A moment bootstrap for the ionic Hubbard model on the square lattice at n = 2/3

Spin-½ electrons move on an infinite two-dimensional lattice with sites A and B in each cell. Each cell's bonds, with the far end's cell offset in brackets, are A–B, B–A(1,0), B–A(0,1), B–A(1,1). Each site has four bonds.

  H = −Σ_bonds t T_ij + Σ_sites [U d_i + ε n_i],

with T_ij = Σ_σ (c†_iσ c_jσ + h.c.), n_i = n_i↑ + n_i↓ and d_i = n_i↑ n_i↓. Here t = 1 and U = 2; ε = 0.5 on A; ε = −0.5 on B. There are n = 2/3 electrons per site, or 4/3 per cell, and e is the ground-state energy per site. Which families of operators raise the lower bound on e most?

Bounds on e are rounded outwards (lower ones down, upper ones up), and a tiny safety margin can shift even round values. Gaps and percentages come from the rounded bounds.

For any operators O_a, the matrix ⟨O_a† O_b⟩ is positive semidefinite. The expectation values (moments) of a ground state averaged over the symmetries of H obey this. So the least energy of all symmetric moments that do, and that have the given density, is a lower bound, which a sum of squares certifies. Sites are named by position, so B10 is site B of cell (1,0). The equations of motion
  [c↑(A11), H] = −[c↑(B00) + c↑(B01) + c↑(B10) + c↑(B11)] + 0.5 c↑(A11) + 2 n↓(A11) c↑(A11),
  [c↑(B00), H] = −[c↑(A00) + c↑(A01) + c↑(A10) + c↑(A11)] − 0.5 c↑(B00) + 2 n↓(B00) c↑(B00)
suggest which O to try.

Positive density matrices on single bonds, kept throughout, give e ≥ −2.5288. At that optimum the amplitudes g = ⟨c†_i↑ c_j↑⟩ around site A have Σg² = 4 × 0.330² ≈ 0.436, above Pauli's limit ⟨n↑⟩(1 − ⟨n↑⟩) = 0.297 × 0.703 ≈ 0.209. Operators are taken from windows: those of radius 0 to 2, counted in bonds, around the sites A00 B00 hold 2, 8 and 18 sites. Taking as O every c_i and c†_i in the largest window gives −1.6230. That optimum has Σg² = 4 × 0.197² ≈ 0.155. The site is empty, spin up, spin down or doubly occupied with probabilities 0.442, 0.278, 0.278 and 0.002, for which Cauchy–Schwarz allows 0.278(√0.442 + √0.002)² ≈ 0.140, so no state has these moments. Adding b_iσ = (2n_i,−σ − 1)c_iσ gives −1.4654. With windows of radius 0, 1 and 2 this bound is −2.5288, −1.5641 and −1.4654.

Upper bounds come from trial states. Uncorrelated sites, filled at random so as to minimize just the on-site terms, have energy −1/6. A Hartree–Fock state with no appreciable local spins and about equal densities on equivalent sites gives e ≤ −1.3105. Separate strips holding 7/8 of the bonds, in matrix-product states of bond dimension 50, give e ≤ −1.1819. A gap is the distance from a lower bound to −1.3105, relative to the energy −1/6 + 1.3105 ≈ 1.1438 gained over the uncorrelated sites.

Each round now tries every remaining family and keeps the best. One-site operators fill the window of radius 2, and the others that of radius 1, which has 9 bonds. Here a pair i, j is a bond; a triple i, j, k is any three connected sites; l is two bonds from i; ñ_i = n_i − 1; S is the spin. Adjoints and all spin components are included. The 4-site ρ is the density matrix of the sites B00 A01 B01 A11. A ground state also has ⟨[H, O]⟩ = 0, which is tried for number-conserving O of low degree whose equation needs no new moments. Trials above a size limit were skipped. Each entry is the rise of the rounded lower bound, in percent of the distance 0.1549 from −1.4654 to the upper bound, and 0 stands for anything under 0.05.
family | new moments at first | round 1 | round 2 | round 3 | round 4 | round 5 | round 6
{n_i, n_i², S_i, c†_i c_j} | 154 | 0 | 0 | 0.1 | 0.2 | 0.1 | 0.1
{c_i c_i, c_i c_j} | 53 | 0 | 0 | 0 | 0 | 0 | 0
ñ_i c_j | 110 | 2.2 | 2.8 | 0.7 | 0.6 | kept | kept
S_i c_j | 130 | 5.3 | kept | kept | kept | kept | kept
c†_i c_j c_j | 110 | 0.7 | 0.4 | 0.3 | 0.4 | 1.4 | kept
c†_i c_j c_k | 1198 | 1.1 | not tried | not tried | not tried | not tried | not tried
ñ_i ñ_j c_k | 765 | 0 | 0 | not tried | not tried | not tried | not tried
c†_i c_l | 84 | 0 | 0 | 0 | 0 | 0 | 0
S_i c_l | 240 | 4.8 | 4.6 | kept | kept | kept | kept
4-site ρ | 288 | 0.7 | 0.3 | 0.3 | 0.3 | 0.2 | 0.2
⟨[H, O]⟩ = 0 | 0 | 0.5 | 1.2 | 1.2 | kept | kept | kept
Once ñ_i c_j is in, the gain from c†_i c_j c_j grows from 0.4% to 1.4%. Once S_i c_j is in, the gain from ⟨[H, O]⟩ = 0 grows from 0.5% to 1.2%. Most of what ñ_i c_j offered in round 2 is also supplied by S_i c_l.

In the ladder each row adds to those above it. The last columns are some uncertified means at one optimum. Sums and limits use their unrounded values.
added | moments | largest matrix | seconds for this solve alone | lower bound | gap | d_i on A | n_i on A | d_i on B | T_ij | S_i·S_j | Σg² | its Cauchy–Schwarz limit
bonds only | 14 | 4 | <0.1 | −2.5288 | 107% | 0.058 | 0.593 | 0.090 | 1.320 | −0.139 | 0.436 | 0.203
c_i | 29 | 18 | <0.1 | −1.6230 | 27% | 0.002 | 0.560 | 0.002 | 0.787 | −0.247 | 0.155 | 0.140
b_i | 64 | 36 | <0.1 | −1.4654 | 14% | 0.039 | 0.541 | 0.077 | 0.759 | −0.143 | 0.144 | 0.189
S_i c_j | 194 | 54 | 0.2 | −1.4572 | 13% | 0.047 | 0.547 | 0.085 | 0.764 | −0.076 | 0.146 | 0.193
S_i c_l | 506 | 78 | 0.9 | −1.4501 | 12% | 0.049 | 0.557 | 0.090 | 0.767 | −0.070 | 0.147 | 0.196
⟨[H, O]⟩ = 0 | 506 | 78 | 0.9 | −1.4483 | 12% | 0.046 | 0.544 | 0.093 | 0.763 | −0.069 | 0.146 | 0.193
ñ_i c_j | 708 | 96 | 1 | −1.4474 | 12% | 0.047 | 0.545 | 0.094 | 0.764 | −0.069 | 0.146 | 0.193
c†_i c_j c_j | 944 | 114 | 2 | −1.4452 | 12% | 0.049 | 0.544 | 0.096 | 0.765 | −0.067 | 0.146 | 0.194
4-site ρ | 1160 | 114 | 5 | −1.4449 | 12% | 0.049 | 0.544 | 0.097 | 0.765 | −0.067 | 0.146 | 0.194
A spin with four neighbours has Σ_j S_i·S_j ≥ −1.5. In the row 'c_i', site A holds a spin with probability 0.556, which allows −0.834, yet the sum is −0.986. The later rows respect this to 0.01 at that site.

From the bound −1.4449 after round 6, leaving out c_i costs 0.1801; b_i costs 0.0425; S_i c_j costs 0.0073; ⟨[H, O]⟩ = 0 costs 0.0031; S_i c_l costs 0.0031; ñ_i c_j costs 0.0023; c†_i c_j c_j costs 0.0022; 4-site ρ costs 0.0003.

The gap 0.1344 of the best bound splits among the terms of H by the difference of their uncertified means:
term | coefficient per site | mean in the bound | in the best trial state | part of the gap
d_i on A | 1 | 0.049 | 0.072 | 0.023
n_i on A | 0.25 | 0.544 | 0.538 | −0.002
d_i on B | 1 | 0.097 | 0.158 | 0.061
n_i on B | −0.25 | 0.789 | 0.796 | −0.002
T_ij | −2 | 0.765 | 0.738 | 0.054

Result: −1.4449 ≤ e ≤ −1.3105, a gap of 12%.